Lowest level of a bridge between two quantum wells with 200 meV barriers

In this cross-section the outer rectangles reach to infinity. The inner columns are 5, 8 and 6 nm wide, and the inner row is 6 nm high.

  1   [2]   3   [4]   5
  6   [7]  [8]  [9]  10
 11  [12]  13  [14]  15

Brackets mark the well material, with V = 0 and effective mass m = 0.1. Elsewhere V = 200 meV and m = 0.1. Bound the lowest level E of −∇·c∇ + V in the plane, where c = (38.1/m) meV·nm², and its binding energy below the continuum of the quantum wells. Then bound the probabilities of some well-occupied rectangles.

Bounds, including those on the binding energy and probabilities, are rounded outwards (lower ones down, upper ones up). Gaps, binding energies and the probabilities' ranges come from the printed bounds.

In meV and nm, c = 381.0 throughout. Motion along any one column or row costs at least that line's one-dimensional lowest level ε.

line | well widths | ε ≥
column 1, 6, 11 | no well | 200
column 2, 7, 12 | unbounded | 0
column 3, 8, 13 | 6 nm | 47.6
column 4, 9, 14 | unbounded | 0
column 5, 10, 15 | no well | 200
row 1, 2, 3, 4, 5 | 5 nm and 6 nm | 47.6
row 6, 7, 8, 9, 10 | 19 nm | 7.9
row 11, 12, 13, 14, 15 | 5 nm and 6 nm | 47.6

The outermost lines put the continuum's edge between 47.643 and 47.644. With ε as the potential along the other axis, and c throughout, the adiabatic bound is E ≥ 31.2 by columns and 30.1 by rows. Hard walls around a 6 nm strip give E ≤ 381.0×π²/36 ≤ 104.5, too high to show binding.

Hersch's method gives each shared border its own number p, and adds p∫ψ² over that border to the energy on one side and −p∫ψ² on the other, which changes nothing in total. Each rectangle then separates into intervals with these Robin coefficients at their ends (c∂ψ/∂n + pψ = 0), and E is at least the lowest rectangle's level. The table gives each interval's two coefficients and its ground state, with rounded constants and coordinates measured within the rectangle, and adds up the exact levels, each rounded down.

rectangle | x ends: ground state | y ends: ground state | level ≥
1 | (open, −244): exp(0.640x) | (−42, open): exp(−0.110y) | 200 − 156.3 − 4.7 = 39.0
2 | (244, 142): sin(0.368x + 0.52) | (−74, open): exp(−0.194y) | 51.6 − 14.4 = 37.2
3 | (−142, −164): cosh(0.440x − 1.2) | (−184, open): exp(−0.483y) | 200 − 73.7 − 88.9 = 37.4
4 | (164, 246): sin(0.334(6−x) + 0.48) | (−44, open): exp(−0.115y) | 42.5 − 5.1 = 37.4
5 | (−246, open): exp(−0.646x) | (−28, open): exp(−0.0735y) | 200 − 158.9 − 2.1 = 39.0
6 | (open, −258): exp(0.677x) | (42, 42): cos(0.182y − 0.55) | 200 − 174.8 + 12.5 = 37.7
7 | (258, −18): sin(0.210x + 0.30) | (74, 74): cos(0.232y − 0.70) | 16.7 + 20.5 = 37.2
8 | (18, −30): cosh(0.0913x + 0.57) | (184, 184): cos(0.326y − 0.98) | −3.2 + 40.4 = 37.2
9 | (30, 254): sin(0.252(6−x) + 0.36) | (44, 44): cos(0.186y − 0.56) | 24.2 + 13.1 = 37.3
10 | (−254, open): exp(−0.667x) | (28, 28): cos(0.151y − 0.45) | 200 − 169.4 + 8.6 = 39.2
11 | (open, −244): exp(0.640x) | (open, −42): exp(0.110y) | 200 − 156.3 − 4.7 = 39.0
12 | (244, 142): sin(0.368x + 0.52) | (open, −74): exp(0.194y) | 51.6 − 14.4 = 37.2
13 | (−142, −164): cosh(0.440x − 1.2) | (open, −184): exp(0.483y) | 200 − 73.7 − 88.9 = 37.4
14 | (164, 246): sin(0.334(6−x) + 0.48) | (open, −44): exp(0.115y) | 42.5 − 5.1 = 37.4
15 | (−246, open): exp(−0.646x) | (open, −28): exp(0.0735y) | 200 − 158.9 − 2.1 = 39.0

Hence E ≥ 37.2, set by rectangles 2, 7, 8 and 12. Subdividing tightens this. Each row below uses the optimal p on its grid for the lower bound, and Rayleigh–Ritz with piecewise biquadratic functions for the upper one. Those end in exponential tails.

parts per inner side | per open side | numbers p | lower | upper | gap/binding | time
1 | 1 | 22 | 37.37 | 42.24 | 56% | 8 ms
2 | 2 | 104 | 38.36 | 39.43 | 12% | 20 ms
4 | 4 | 448 | 38.81 | 39.04 | 2.7% | 50 ms
8 | 8 | 1856 | 38.956 | 39.011 | 0.64% | 0.2 s
16 | 17 | 8068 | 38.995 | 39.009 | 0.16% | 1.3 s

It binds by 8.634 to 8.649 meV (the table divides by the first), where the adiabatic bound allows 16.5 and the certificate 10.5.

Add a potential ±v where the ground state has probability P. As a trial state it gives E(±v) ≤ E ± vP, so with E ≤ 39.009, Hersch's lower bounds on E(+v) and E(−v) confine P.

place | v | E(+v) ≥ | E(−v) ≥ | proved range of P | best trial state
9 | 2 | 39.544 | 38.331 | 26.7% to 33.9% | 30.4%
8 | 2 | 39.467 | 38.411 | 22.9% to 29.9% | 26.3%
4 | 2 | 39.211 | 38.663 | 10.1% to 17.3% | 13.6%
7 | 5 | 39.218 | 38.587 | 4.1% to 8.5% | 6.1%
the barrier | 5 | 39.278 | 38.624 | 5.3% to 7.7% | 6.6%